Bound states of a network with ten attractive vertices and three leads

The wires are CJ, EF, FG, GH, HI, JL of length 1; BC, BD, DE, IJ of length 2; AB, AK, FJ, IK of length 3. Half-infinite leads start at B, G and J. A continuous ψ has the energy ∫ψ′² + Σαψ(vertex)², with α = −1 at A, C, D, E, F, G, H, I, J and K; α = 0 at B and L. Count the levels λ = −κ² below the continuum, and bound them.

Bounds on λ and κ are rounded outwards (lower ones down, upper ones up), and for the supersolution κ coth κℓ is rounded down and κ/sinh κℓ up. Percentages and factors come from the printed bounds, and are rounded up.

For given vertex values, named after the vertices, the least energy is approached with ψ linear on the wires and nearly constant on the leads:

−A²/3 + 4B²/3 + C²/2 + E²/2 + 4F²/3 + G² + H² + 5I²/6 + 11J²/6 − K²/3 + L² − 2AB/3 − 2AK/3 − BC − BD − 2CJ − DE − 2EF − 2FG − 2FJ/3 − 2GH − 2HI − IJ − 2IK/3 − 2JL
= (L − J)² − (1/3)(A + B + K)² + (1/2)(C − B − 2J)² + (1/2)(E − D − 2F)² − (1/2)(D + B + 2F)² + (G − F − H)² + (5/3)(B + 3F/5 − 3J/5 + K/5)² − (4/15)(F + 15H/4 − J + 3K/4)² − (3/2)(J + 2H/3 + I/3)² + (53/12)(H − 8I/53 + 9K/53)² + (143/159)(I − 35K/143)² − (14/143)K².

With five negative squares, there are exactly five negative levels.

Cutting every wire at its midpoint lowers all levels, and forcing ψ = 0 at a vertex's neighbours raises the lowest. Either way, each attractive vertex is left at the centre of a star, whose κ solves one equation.

vertex | cut star | pinned star
A, K | κ[2 tanh(3κ/2)] = 1, κ ≤ 0.661 | κ[2 coth(3κ)] = 1, κ ≥ 0.429
C, E | κ[tanh(κ/2) + tanh(κ)] = 1, κ ≤ 0.888 | unbound: Σ1/ℓ = 3/2 ≥ 1
D | κ[2 tanh(κ)] = 1, κ ≤ 0.772 | unbound: Σ1/ℓ = 1 ≥ 1
F | κ[2 tanh(κ/2) + tanh(3κ/2)] = 1, κ ≤ 0.693 | unbound: Σ1/ℓ = 7/3 ≥ 1
G | κ[1 + 2 tanh(κ/2)] = 1, κ ≤ 0.624 | unbound: Σ1/ℓ = 2 ≥ 1
H | κ[2 tanh(κ/2)] = 1, κ ≤ 1.044 | unbound: Σ1/ℓ = 2 ≥ 1
I | κ[tanh(κ/2) + tanh(κ) + tanh(3κ/2)] = 1, κ ≤ 0.627 | unbound: Σ1/ℓ = 11/6 ≥ 1
J | κ[1 + 2 tanh(κ/2) + tanh(κ) + tanh(3κ/2)] = 1, κ ≤ 0.422 | unbound: Σ1/ℓ = 17/6 ≥ 1

So −1.09 ≤ λ₁ ≤ −0.184.

For given vertex values, the least energy plus κ²∫ψ² is a quadratic form. Its matrix Q has the diagonal α + κ×(leads) + Σκ coth κℓ and the off-diagonals −κ/sinh κℓ. At κ = 0.73, (κ coth κℓ, κ/sinh κℓ) is (1.171, 0.917) for ℓ = 1; (0.813, 0.359) for ℓ = 2; (0.748, 0.166) for ℓ = 3. Rounded down and applied to (7, 6, 12, 33, 50, 39, 37, 44, 27, 10, 12, 8), Q gives

A: 0.496×7 − 0.166×(6 + 12) = 0.484
B: 3.104×6 − 0.166×7 − 0.359×(12 + 33) = 1.307
C: 0.984×12 − 0.359×6 − 0.917×10 = 0.484
D: 0.626×33 − 0.359×(6 + 50) = 0.554
E: 0.984×50 − 0.359×33 − 0.917×39 = 1.59
F: 2.090×39 − 0.917×(50 + 37) − 0.166×10 = 0.071
G: 2.072×37 − 0.917×(39 + 44) = 0.553
H: 1.342×44 − 0.917×(37 + 27) = 0.36
I: 1.732×27 − 0.917×44 − 0.359×10 − 0.166×12 = 0.834
J: 3.633×10 − 0.917×(12 + 8) − 0.166×39 − 0.359×27 = 1.823
K: 0.496×12 − 0.166×(7 + 27) = 0.308
L: 1.171×8 − 0.917×10 = 0.198

Such a positive vector with no negative row (a supersolution) makes Q positive semidefinite, so λ₁ ≥ −0.5329. In general Q has one negative pivot for each level below −κ². Take the pivots from A to L.

At κ = 0.719 they are 0.477, 3.01, 0.928, 0.564, 0.740, 0.930, 1.15, 0.596, 0.294, 1.30, 0.202, 0.162, and at 0.718 the negative one is L's −0.20, so −0.5170 ≤ λ₁ ≤ −0.5155.
At κ = 0.589 they are 0.249, 2.47, 0.760, 0.354, 0.372, −0.548, 3.44, 0.967, 0.528, 2.01, 0.0064, 0.421, and at 0.588 the negative ones are F's −0.57 and L's −0.30, so −0.3470 ≤ λ₂ ≤ −0.3457.
At κ = 0.529 they are 0.150, 2.11, 0.683, 0.255, 0.083, −9.25, 1.81, 0.680, −0.00068, 82.0, 0.238, 0.156, and at 0.528 the negative ones are F's −10, I's −0.011 and L's −0.21, so −0.2799 ≤ λ₃ ≤ −0.2787.
At κ = 0.397 they are −0.044, 3.67, 0.597, 0.141, −0.788, 2.79, 1.16, 0.286, −2.19, 1.09, 0.895, 0.0048, and at 0.396 the negative ones are A's −0.046, E's −0.81, I's −2.2 and L's −0.0038, so −0.15761 ≤ λ₄ ≤ −0.15681.
At κ = 0.142 they are −0.293, 1.88, 0.391, −0.146, 2.19, 0.913, 0.067, −13.7, 0.946, −0.871, 0.0051, 0.072, and at 0.141 the negative ones are A's −0.29, D's −0.15, H's −15, J's −0.88 and L's −0.60, so −0.02017 ≤ λ₅ ≤ −0.01988.

Against those upper bounds, κ² of the deepest cut stars overstates the binding energies by at most a factor of 2.2, a factor of 2.3, a factor of 2.9, a factor of 3.9 and a factor of 25, and the supersolution, with κ set just above the numerical ground state's, overstates the first by at most 3.4%.

With R the inverse of the zero-energy form's matrix, changing one α by −1/Rᵥᵥ makes that form singular, and a level passes through zero.

vertex | α | Rᵥᵥ | the count becomes
A | −1 | −82/7 | 4 for α ≥ −75/82 ≈ −0.915
B | 0 | 1/2 | 6 for α < −2
C | −1 | −13/14 | 4 for α ≥ 1/13 ≈ 0.0769
D | −1 | −3/2 | 4 for α ≥ −1/3
E | −1 | 1/2 | 6 for α < −3
F | −1 | 1/2 | 6 for α < −3
G | −1 | −10/7 | 4 for α ≥ −3/10 ≈ −0.300
H | −1 | 1/14 | 6 for α < −15
I | −1 | 1/2 | 6 for α < −3
J | −1 | −5/14 | 4 for α ≥ 9/5
K | −1 | −143/14 | 4 for α ≥ −129/143 ≈ −0.902
L | 0 | 9/14 | 6 for α < −14/9 ≈ −1.56